Pair creation of bosons on a graph of five sites and six bonds

The a are boson annihilation operators. Enclose the lowest eigenvalue E₀ of
  (a) H = 18a₁†a₁ + 18a₂†a₂ + 18a₃†a₃ + 18a₄†a₄ + 18a₅†a₅ + (3a₁a₂ + 3a₁a₃ + 3a₂a₃ − 2a₂a₄ − 2a₃a₄ + a₄a₅ + h.c.)
  (b) H = 11a₁†a₁ + 11a₂†a₂ + 11a₃†a₃ + 11a₄†a₄ + 11a₅†a₅ + (3a₁a₂ + 3a₁a₃ + 3a₂a₃ + 3a₂a₄ + 3a₃a₄ + 3a₄a₅ + h.c.)
  (c) H = 20a₁†a₁ + 20a₂†a₂ + 20a₃†a₃ + 20a₄†a₄ + 20a₅†a₅ + (3a₁a₂ + 3a₁a₃ + 3a₂a₃ + 3a₂a₄ + 3a₃a₄ + 3a₄a₅ + h.c.)

Bounds are rounded outwards (lower ones down, upper ones up). Percentages come from the rounded numbers as printed.

(a) Write |A|² for A†A, and share each pair term between the squares of its two sites:
  |34a₁ + 3a₂† + 3a₃†|² = 18 + 1156a₁†a₁ + 9a₂†a₂ + 9a₃†a₃ + (102a₁a₂ + 102a₁a₃ + 9a₃†a₂ + h.c.)
  |3a₁† + 34a₂ + 3a₃† − 2a₄†|² = 22 + 9a₁†a₁ + 1156a₂†a₂ + 9a₃†a₃ + 4a₄†a₄ + (102a₁a₂ + 9a₃†a₁ − 6a₄†a₁ + 102a₂a₃ − 68a₂a₄ − 6a₄†a₃ + h.c.)
  |3a₁† + 3a₂† + 34a₃ − 2a₄†|² = 22 + 9a₁†a₁ + 9a₂†a₂ + 1156a₃†a₃ + 4a₄†a₄ + (9a₂†a₁ + 102a₁a₃ − 6a₄†a₁ + 102a₂a₃ − 6a₄†a₂ − 68a₃a₄ + h.c.)
  |−2a₂† − 2a₃† + 34a₄ + a₅†|² = 9 + 4a₂†a₂ + 4a₃†a₃ + 1156a₄†a₄ + a₅†a₅ + (4a₃†a₂ − 68a₂a₄ − 2a₅†a₂ − 68a₃a₄ − 2a₅†a₃ + 34a₄a₅ + h.c.)
  |a₄† + 34a₅|² = 1 + a₄†a₄ + 1156a₅†a₅ + (34a₄a₅ + h.c.)
Subtracting these from H with weights 1/68, 1/68, 1/68, 1/68, 1/68 leaves R, where
  68R = −72 + 50a₁†a₁ + 46a₂†a₂ + 46a₃†a₃ + 59a₄†a₄ + 67a₅†a₅ − (9a₂†a₁ + 9a₃†a₁ − 12a₄†a₁ + 13a₃†a₂ − 6a₄†a₂ − 2a₅†a₂ − 6a₄†a₃ − 2a₅†a₃ + h.c.).
Its quadratic part is diagonally dominant, hence nonnegative, so E₀ ≥ −18/17 ≥ −1.0589.

For an upper bound, take (14 − a₁†a₂† − a₁†a₃† − a₂†a₃† + a₂†a₄† + a₃†a₄†)|0⟩. With amplitudes v₀ and vᵢⱼ, pair couplings g and frequencies ω, the energy is 2v₀Σ gᵢⱼvᵢⱼ + Σ (ωᵢ + ωⱼ)vᵢⱼ² over the squared norm. So ⟨H⟩ = [28·(−13) + 36 + 36 + 36 + 36 + 36]/201 = −184/201 ≤ −0.9154.

Hence −1.0589 ≤ E₀ ≤ −0.9154, a gap of 16% of the trial energy's depth below the vacuum (at 0). Numerically (uncertified) E₀ ≈ −1.0285, so the upper bound has 79% of the slack.

(b) Take
  |6a₁ + a₂† + a₃†|² = 2 + 36a₁†a₁ + a₂†a₂ + a₃†a₃ + (6a₁a₂ + 6a₁a₃ + a₃†a₂ + h.c.)
  |a₁† + 6a₂ + a₃† + a₄†|² = 3 + a₁†a₁ + 36a₂†a₂ + a₃†a₃ + a₄†a₄ + (6a₁a₂ + a₃†a₁ + a₄†a₁ + 6a₂a₃ + 6a₂a₄ + a₄†a₃ + h.c.)
  |a₁† + a₂† + 6a₃ + a₄†|² = 3 + a₁†a₁ + a₂†a₂ + 36a₃†a₃ + a₄†a₄ + (a₂†a₁ + 6a₁a₃ + a₄†a₁ + 6a₂a₃ + a₄†a₂ + 6a₃a₄ + h.c.)
  |a₂† + a₃† + 6a₄ + a₅†|² = 3 + a₂†a₂ + a₃†a₃ + 36a₄†a₄ + a₅†a₅ + (a₃†a₂ + 6a₂a₄ + a₅†a₂ + 6a₃a₄ + a₅†a₃ + 6a₄a₅ + h.c.)
  |3a₄† + 20a₅|² = 9 + 9a₄†a₄ + 400a₅†a₅ + (60a₄a₅ + h.c.)
Subtracting these from H with weights 1/4, 1/4, 1/4, 1/4, 1/40 leaves R, where
  40R = −119 + 60a₁†a₁ + 50a₂†a₂ + 50a₃†a₃ + 51a₄†a₄ + 30a₅†a₅ − (10a₂†a₁ + 10a₃†a₁ + 20a₄†a₁ + 20a₃†a₂ + 10a₄†a₂ + 10a₅†a₂ + 10a₄†a₃ + 10a₅†a₃ + h.c.).
Its quadratic part is diagonally dominant, hence nonnegative, so E₀ ≥ −2.975.

For an upper bound, take (8 − a₁†a₂† − a₁†a₃† − a₂†a₃† − a₂†a₄† − a₃†a₄† − a₄†a₅†)|0⟩. So ⟨H⟩ = [16·(−18) + 22 + 22 + 22 + 22 + 22 + 22]/70 = −78/35 ≤ −2.2285.

Hence −2.975 ≤ E₀ ≤ −2.2285, a gap of 33% of the trial energy's depth below the vacuum (at 0). Numerically E₀ ≈ −2.7612, so the upper bound has 71% of the slack.

(c) Take
  |38a₁ + 3a₂† + 3a₃†|² = 18 + 1444a₁†a₁ + 9a₂†a₂ + 9a₃†a₃ + (114a₁a₂ + 114a₁a₃ + 9a₃†a₂ + h.c.)
  |3a₁† + 38a₂ + 3a₃† + 3a₄†|² = 27 + 9a₁†a₁ + 1444a₂†a₂ + 9a₃†a₃ + 9a₄†a₄ + (114a₁a₂ + 9a₃†a₁ + 9a₄†a₁ + 114a₂a₃ + 114a₂a₄ + 9a₄†a₃ + h.c.)
  |3a₁† + 3a₂† + 38a₃ + 3a₄†|² = 27 + 9a₁†a₁ + 9a₂†a₂ + 1444a₃†a₃ + 9a₄†a₄ + (9a₂†a₁ + 114a₁a₃ + 9a₄†a₁ + 114a₂a₃ + 9a₄†a₂ + 114a₃a₄ + h.c.)
  |3a₂† + 3a₃† + 38a₄ + 3a₅†|² = 27 + 9a₂†a₂ + 9a₃†a₃ + 1444a₄†a₄ + 9a₅†a₅ + (9a₃†a₂ + 114a₂a₄ + 9a₅†a₂ + 114a₃a₄ + 9a₅†a₃ + 114a₄a₅ + h.c.)
  |3a₄† + 38a₅|² = 9 + 9a₄†a₄ + 1444a₅†a₅ + (114a₄a₅ + h.c.)
Subtracting these from H with weights 1/76, 1/76, 1/76, 1/76, 1/76 leaves R, where
  76R = −108 + 58a₁†a₁ + 49a₂†a₂ + 49a₃†a₃ + 49a₄†a₄ + 67a₅†a₅ − (9a₂†a₁ + 9a₃†a₁ + 18a₄†a₁ + 18a₃†a₂ + 9a₄†a₂ + 9a₅†a₂ + 9a₄†a₃ + 9a₅†a₃ + h.c.).
Its quadratic part is diagonally dominant, hence nonnegative, so E₀ ≥ −27/19 ≥ −1.4211.

For an upper bound, take (14 − a₁†a₂† − a₁†a₃† − a₂†a₃† − a₂†a₄† − a₃†a₄† − a₄†a₅†)|0⟩. So ⟨H⟩ = [28·(−18) + 40 + 40 + 40 + 40 + 40 + 40]/202 = −132/101 ≤ −1.3069.

Hence −1.4211 ≤ E₀ ≤ −1.3069, a gap of 8.7% of the trial energy's depth below the vacuum (at 0). Numerically E₀ ≈ −1.3909, so the upper bound has 74% of the slack.